Zero-range trimers of two neutrons in a spin singlet and a ⁹Li core

Two neutrons in a spin singlet and a ⁹Li core are at rest in the continuum, with orbital angular momentum L = 0. Units are MeV and fm, with ħ²/2m = 20.74 and 2.3. The n–⁹Li and n–n pairs have zero-range s-wave forces, which act only while the third particle's wave number q is below Λ = 10. The scattering length is a₁ = −3, −10, −40, ∞, 50, 15 or 6 for the first, with a₂ = −18.7. Enclose the trimers' energies E = −B.

Bounds and ranges are rounded outwards (lower ends down, upper ends up), with λ and each entry of Schur's maximum rounded up. Percentage excesses come from the printed bounds.

Counting levels. Below the dimer threshold, the number of levels under −B equals the number of eigenvalues above 1 of the Skorniakov–Ter-Martirosian kernel K(q, q′) on 0 < q < Λ (Birman–Schwinger). With k = ħ²/2m, a pair ij and its spectator l have kinetic energy κp² + νq², where κ = kᵢ + kⱼ and ν = kₗ + kᵢkⱼ/κ, and d(q) is the pair's inverse scattering amplitude. Passing a particle k from a pair κ to a pair κ′ contributes w/(π sin φ) times the Legendre function Q₀(z) = artanh(1/z), where sin φ = k/√(κκ′) and w counts the exchanges:
n–⁹Li has κ = 23.04 and ν ≈ 22.81, so d₁(q) = √(0.9900q² + 0.04340B) − 1/a₁;
n–n has κ = 41.48 and ν = 12.67, so d₂(q) = √(0.3054q² + 0.02411B) − 1/a₂;
w = 1 and sin φ ≈ 0.09983 give K₁₁ ≈ 3.189 Q₀[(23.04q² + 23.04q′² + B)/(4.6qq′)]/√(d₁(q) d₁(q′));
w = √2 and sin φ ≈ 0.6709 give K₁₂ ≈ 0.6710 Q₀[(41.48q² + 23.04q′² + B)/(41.48qq′)]/√(d₁(q) d₂(q′)).
K is symmetric, and its other blocks vanish. These decimals are rounded, and everything is calculated from the unrounded κ, ν and sin φ.

Scale invariance. At B = 1/a = 0 and without the cut-off, each block multiplies q^(is − 1/2) by 2w sinh(φs)/[s sin 2φ cosh(πs/2)], with q measured in units of √κ. At s = 0 these form the matrix [1.0067, 2.0905; 2.0905, 0], whose top eigenvalue is at most λ = 2.654. It falls to 1 at s₀ ∈ [1.09511, 1.09512], so when every a is infinite there is an Efimov tower, with energy ratios tending to exp(2π/s₀) ≈ 310.3. Since Q₀ is positive and falls as B grows, Schur's test rules out levels below −B if d(q) ≥ λq√(ν/κ) for all q < Λ. Take a₁ = −40. The worst q is Λ, so B ≤ max of κ(λΛ√(ν/κ) + 1/a)² − νΛ², that is of 13756 and 7593.

Sharper tests. A trace of K² or K⁴ below 1 also excludes levels. For two-sided bounds, K is interpolated at n Gauss points on each of about 6 panels (more at shallower depths). Analyticity bounds the error in the Hilbert–Schmidt norm by a δ ∝ 3⁻ⁿ, and no eigenvalue moves by more. For the lowest level:
test | B ≥ | B ≤ | its excess over the best lower bound | time
Schur's test | – | 13756 | 12100% | <0.01 s
tr K² < 1 | – | 203 | 80% | 0.06 s
tr K⁴ < 1 | – | 129 | 14% | 0.07 s
n = 7, δ ≈ 0.063 | 60 | 154 | 37% | 0.1 s
n = 10, δ ≈ 0.0023 | 111 | 115 | 2.0% | 0.1 s
n = 14, δ ≈ 2.9×10⁻⁵ | 112.73 | 112.78 | 0.023% | 0.2 s
n = 19, δ ≈ 1.2×10⁻⁷ | 112.7541 | 112.7546 | 0.00044% | 0.2 s
At that level K's largest eigenvalues in size are about 1.000, −0.618, 0.186, −0.123 and 0.037; all but the 1 are slack in the traces. The leading eigenvector is 62% n–⁹Li and 38% n–n. As the depth below threshold shrinks, the three highest eigenvalues rise (uncertified; the trace runs over all, unrounded):
depth | first | second | third | tr K²
10000 | 0.0459 | 0.00022 | 1.6×10⁻⁶ | 0.002922
1000 | 0.3964 | 0.0241 | 0.00185 | 0.2168
100 | 1.031 | 0.2000 | 0.0410 | 1.530
10 | 1.515 | 0.5087 | 0.1639 | 3.586
1 | 1.797 | 0.8129 | 0.3400 | 5.586
0.01 | 1.978 | 1.134 | 0.6176 | 7.883
0.0001 | 1.988 | 1.166 | 0.6666 | 8.207

The spectrum, with n = 19 (14 for the last column) and up to five levels. Depths are measured from the threshold.
a₁ | threshold B | depths of the levels | any other is shallower than
−3 | 0 | [95.43, 95.44] | 2×10⁻⁶
−10 | 0 | [108.3, 108.4] | 2×10⁻⁶
−40 | 0 | [112.7, 112.8]; [0.1505, 0.1506] | 2×10⁻⁶
∞ | 0 | [114.2, 114.3]; [0.2288, 0.2289] | 2×10⁻⁶
50 | 0.009216 | [115.4, 115.5]; [0.2923, 0.2924] | 2×10⁻⁶
15 | 0.1024 | [118.1, 118.2]; [0.4051, 0.4052] | 1×10⁻⁵
6 | 0.6400 | [123.7, 123.8]; [0.4992, 0.4994] | 6×10⁻⁵
At a₁ = −3, −10 and −40 the trimer is Borromean, as no pair binds.